Anharmonic zero-point energy of singlet HCCl

In dimensionless normal coordinates q ∈ ℝ³, without rotational and Coriolis terms, model singlet HCCl by H = Σωᵢ(pᵢ² + qᵢ²)/2 + V₃ + V₄ + 1.5Σqᵢ⁶, with pᵢ = −i∂ᵢ. In cm⁻¹, ω₁ = 2907 (C–H stretch), ω₂ = 1228 (bend) and ω₃ = 800 (C–Cl stretch), and

V₃ = −346q₁³ + 222q₁q₂² − 129q₁q₂q₃ − 26q₂³ − 49q₃³,
V₄ = 51q₁⁴ − 136q₁²q₂² + 49q₁²q₂q₃ − 5.9q₁²q₃² + 9.9q₂⁴ + 4.7q₂²q₃² + 4.6q₃⁴.

These are the leading terms, rounded, of a fit to B3LYP/def2-TZVPP gradients, and the sextic wall is added by hand. Bound the lowest eigenvalue E. All claims are about this model, not about experiment.

Bounds, including any figure marked "at least", are rounded outwards (lower ones down, upper ones up), and the threshold for t is rounded up. Widths and percentages come from the printed numbers.

The wall is needed. Without it, the potential along q = t(1, 1, 0) is 2067.5t² − 150t³ − 75.1t⁴, negative beyond t = 4.35, so a wave packet moved out there has arbitrarily low energy.

The harmonic ground state has energy 2467.5, plus ¾(51 + 9.9 + 4.6) + ¼(−136 − 5.9 + 4.7) = 14.825 from V₄ and 8.4375 from the wall. So E ≤ 2490.7625. At second order, V₃'s mean slopes lower this by 408²/5814 + 39²/2456 + 73.5²/1600 = 32.63, and its three-quantum states by 13.90 (10.30 from q₁³). The result, 2444.23, is no bound.

For polynomials Wᵢ(q), ‖(∂ᵢ + Wᵢ)ψ‖² ≥ 0 says that pᵢ² ≥ ∂ᵢWᵢ − Wᵢ². So E ≥ L if the potential plus Σωᵢ(∂ᵢWᵢ − Wᵢ²)/2 − L is a sum of squares. A semidefinite program finds W and a Gram matrix of size 20, which are then made exact and checked. The slack is the distance from L to the best upper bound, 2447.32, relative to the 43.4 by which the harmonic state lies above that.

terms in Wᵢ | coefficients | L | slack | time
linear | 12 | 1747.9 | 1610% | 100 ms
linear, and qᵢ², qᵢ³ | 18 | 2202.1 | 565% | 90 ms
any quadratic (without qᵢ³) | 30 | 1963.9 | 1110% | 100 ms
cubic in qᵢ and one other mode | 48 | 2408.4 | 90% | 200 ms
any cubic | 60 | 2439.9 | 17% | 200 ms

Ritz's method gives E ≤ 2459.33 with up to 2 quanta (10 states), 2447.50 with up to 4 quanta (35 states), 2447.34 with up to 6 quanta (84 states) and 2447.32 with up to 14 quanta (680 states).

The last certificate's largest terms are

W₁ ≈ 0.994q₁ − 0.116q₁² − 0.097 + 0.034q₂² − 0.023q₁q₂²
W₂ ≈ 0.992q₂ + 0.096q₁q₂ − 0.054q₁²q₂ − 0.032q₁q₃ − 0.022
W₃ ≈ 1.006q₃ − 0.059q₃² − 0.058 − 0.032q₁q₂ + 0.014q₁²q₂

To first order, −346q₁³ calls for 3·(−346)/8721 = −0.12 as the coefficient of q₁² in W₁; the optimum has −0.12. The dual program is a relaxation: it minimizes the energy over moments of q that obey just these inequalities. The next table gives the fall in L when one Wᵢ alone is kept linear, and uncertified moments for linear W / cubic W / the best Ritz state.

mode | loss | ⟨q⟩ | ⟨q²⟩ | ⟨q⁴⟩
1 (2907) | 280 | 0.008 / 0.142 / 0.137 | 0.694 / 0.546 / 0.537 | 10.98 / 0.81 / 0.89
2 (1228) | 15 | 0.143 / 0.032 / 0.031 | 0.906 / 0.508 / 0.505 | 15.38 / 0.79 / 0.76
3 (800) | 27 | −0.058 / 0.087 / 0.084 | 0.668 / 0.506 / 0.500 | 2.60 / 0.76 / 0.75

Of the first row's slack, the second row (one-mode terms) removes 65%, and the fourth (those and pairs of modes) 94%. For this model of singlet HCCl, 2439.9 ≤ E ≤ 2447.32, a width of 0.30% of E. The harmonic value 2467.5 is too high by at least 20, and the second-order one is not excluded. With the wall raised from 1.5, the same methods give [2451, 2466] (width 15) at 4.5 and [2487, 2516] (width 29) at 15.

Gaps and ratios use the printed bounds unless stated. Intermediate decimals and uncertified values are each rounded from full precision. The final lower bound is the row 'any cubic', and needs its whole certificate, not just the terms printed.